Charge transfer with three strictly correlated electrons on 9 sites of a triangular lattice

A finite lattice model has three electrons, at most one per site. Along two unit vectors at 60°, the sites are A (2,0), B (1,1), C (2,1), D (3,1), E (0,2), F (1,2), G (2,2), H (0,3), J (1,3):

    A
   B C D
  E F G
   H J

The screened pair energy 120 exp(−r/3)/r is rounded to w = 86, 39, 31, 19 at squared distances r² = 1, 3, 4, 7. For 0 ≤ x ≤ 0.7 the mean occupations are ρ = A 0.2, B 0.2, C x, D 0.7 − x, E 0.3, F 0.3, G 0.4, H 0.1 + x, J 0.8 − x. A plan is a mixture of configurations (lists of occupied sites) with these means, and V(x) is the least mean repulsion of any plan.

The pair energies are
   B  C  D  E  F  G  H  J
A 86 86 39 31 39 31 19 19
B    86 31 86 86 39 39 31
C       86 39 86 86 31 39
D          19 39 86 19 31
E             86 31 86 39
F                86 86 86
G                   39 86
H                      86

Lower bounds. For a potential u on the sites, let c be the least of repulsion minus summed u over the 84 configurations. Averaging over a plan gives V(x) ≥ c + Σ u_i ρ_i(x), a line of slope u_C + u_H − u_D − u_J. Each u below is optimal at the stated x, and a configuration that attains c is in brackets.
1. At x = 0, u = (0, 20, 67, 47, 16, 83, 110, 16, 63) has c = 156 − 193 = −37 (AFG) and Σuρ = 162.6 − 27x, so V ≥ 125.6 − 27x.
2. At x = 0.7, u = (11, 39, 78, 11, 39, 86, 39, 39, 0) has c = 89 − 89 = 0 (AGH) and Σuρ = 74.7 + 106x, so V ≥ 74.7 + 106x.
3. Lines 1 and 2 cross at x ≈ 0.38, where u = (0, 28, 67, 39, 24, 91, 75, 27, 39) has c = 117 − 130 = −13 (ADF) and Σuρ = 131.3 + 16x, so V ≥ 118.3 + 16x.
4. Lines 1 and 3 cross at x ≈ 0.17, where u = (0, 28, 67, 39, 24, 91, 102, 24, 63) has c = 156 − 193 = −37 (AFG) and Σuρ = 161 − 11x, so V ≥ 124 − 11x.
5. Lines 2 and 3 cross at x ≈ 0.48, where u = (7, 35, 74, 15, 0, 94, 47, 34, 42) has c = 117 − 116 = 1 (ADF) and Σuρ = 102.9 + 51x, so V ≥ 103.9 + 51x.
6. Lines 3 and 4 cross at x ≈ 0.21, where u = (0, 28, 67, 39, 24, 91, 78, 24, 39) has c = 117 − 130 = −13 (ADF) and Σuρ = 132.2 + 13x, so V ≥ 119.2 + 13x.
7. Lines 3 and 5 cross at x ≈ 0.41, where u = (3, 31, 70, 15, 0, 94, 51, 30, 42) has c = 117 − 112 = 5 (ADF) and Σuρ = 102.5 + 43x, so V ≥ 107.5 + 43x.
8. Lines 2 and 5 cross at x ≈ 0.53, where u = (3, 31, 70, 11, 30, 86, 39, 30, 0) has c = 117 − 100 = 17 (ADF) and Σuρ = 67.9 + 89x, so V ≥ 84.9 + 89x.

Upper bounds. At both ends, and wherever the highest line changes, a plan attains it:
x = 0: 0.3 DFJ + 0.2 DEJ + 0.1 AGH + 0.1 AGJ + 0.1 BDJ + 0.1 BGJ + 0.1 DEG costs 0.3·156 + 0.2·89 + 0.1·89 + 0.1·136 + 0.1·93 + 0.1·156 + 0.1·136 = 125.6.
Lines 1 and 4, x = 1.6/16 = 0.1: 0.3 DEJ + 0.2 DFJ + 0.1 AFG + 0.1 AGH + 0.1 BDJ + 0.1 BGJ + 0.1 CGH costs 0.3·89 + 0.2·156 + 0.1·156 + 0.1·89 + 0.1·93 + 0.1·156 + 0.1·156 = 122.9.
Lines 4 and 6, x = 4.8/24 = 0.2: 0.2 DEJ + 0.2 DFJ + 0.1 AFG + 0.1 AGH + 0.1 BDJ + 0.1 BGH + 0.1 CEJ + 0.1 CGH costs 0.2·89 + 0.2·156 + 0.1·156 + 0.1·89 + 0.1·93 + 0.1·117 + 0.1·117 + 0.1·156 = 121.8.
Lines 6 and 3, x = 0.9/3 = 0.3: 0.2 BGH + 0.2 CEJ + 0.2 DFJ + 0.1 ADF + 0.1 AGH + 0.1 CGH + 0.1 DEJ costs 0.2·117 + 0.2·117 + 0.2·156 + 0.1·117 + 0.1·89 + 0.1·156 + 0.1·89 = 123.1.
Lines 3 and 7, x = 10.8/27 = 0.4: 0.3 CEJ + 0.2 BGH + 0.1 ADF + 0.1 AGH + 0.1 CGH + 0.1 DFH + 0.1 DFJ costs 0.3·117 + 0.2·117 + 0.1·117 + 0.1·89 + 0.1·156 + 0.1·144 + 0.1·156 = 124.7.
Lines 7 and 5, x = 3.6/8 = 0.45: 0.3 CEJ + 0.2 BGH + 0.15 CGH + 0.15 DFH + 0.1 ADF + 0.05 AFJ + 0.05 AGH costs 0.3·117 + 0.2·117 + 0.15·156 + 0.15·144 + 0.1·117 + 0.05·144 + 0.05·89 = 126.85.
Lines 5 and 8, x = 19/38 = 0.5: 0.3 CEJ + 0.2 BGH + 0.1 ADF + 0.1 AGH + 0.1 CFH + 0.1 CGH + 0.1 DFH costs 0.3·117 + 0.2·117 + 0.1·117 + 0.1·89 + 0.1·203 + 0.1·156 + 0.1·144 = 129.4.
Lines 8 and 2, x = 10.2/17 = 0.6: 0.3 CFH + 0.2 AGH + 0.2 CEJ + 0.1 BDH + 0.1 BGH + 0.1 CEG costs 0.3·203 + 0.2·89 + 0.2·117 + 0.1·89 + 0.1·117 + 0.1·156 = 138.3.
x = 0.7: 0.3 CFH + 0.2 AGH + 0.1 BCH + 0.1 BGH + 0.1 CEG + 0.1 CEH + 0.1 CEJ costs 0.3·203 + 0.2·89 + 0.1·156 + 0.1·117 + 0.1·156 + 0.1·156 + 0.1·117 = 148.9.
Mixing neighbouring plans attains it in between, so V is exact throughout. Its greatest sag below its end-to-end chord is 14.21, and relative to that the largest gap was 64% with 2 lines, 18% with 3 or 4 and 8.3% with 5 to 7.

At a kink two potentials are optimal, so their difference stops a combination of counts n from fluctuating:
x | slope | in every optimal plan
0.1 | −27 → −11 | 2n(DG) + n(ACJ) = 3
0.2 | −11 → 13 | n(GJ) = 1
0.3 | 13 → 16 | n(H) − n(G) = 0
0.4 | 16 → 43 | n(DEG) = 1
0.45 | 43 → 51 | n(ABCH) − n(G) = 1
0.5 | 51 → 89 | 17n(E) − 2n(FG) − 19n(J) = −2, and also n(FGJ) = 1
0.6 | 89 → 106 | 9n(EH) + 8n(ABC) = 17
For any bias b between 51 and 89, V(x) − bx is least at x = 0.5.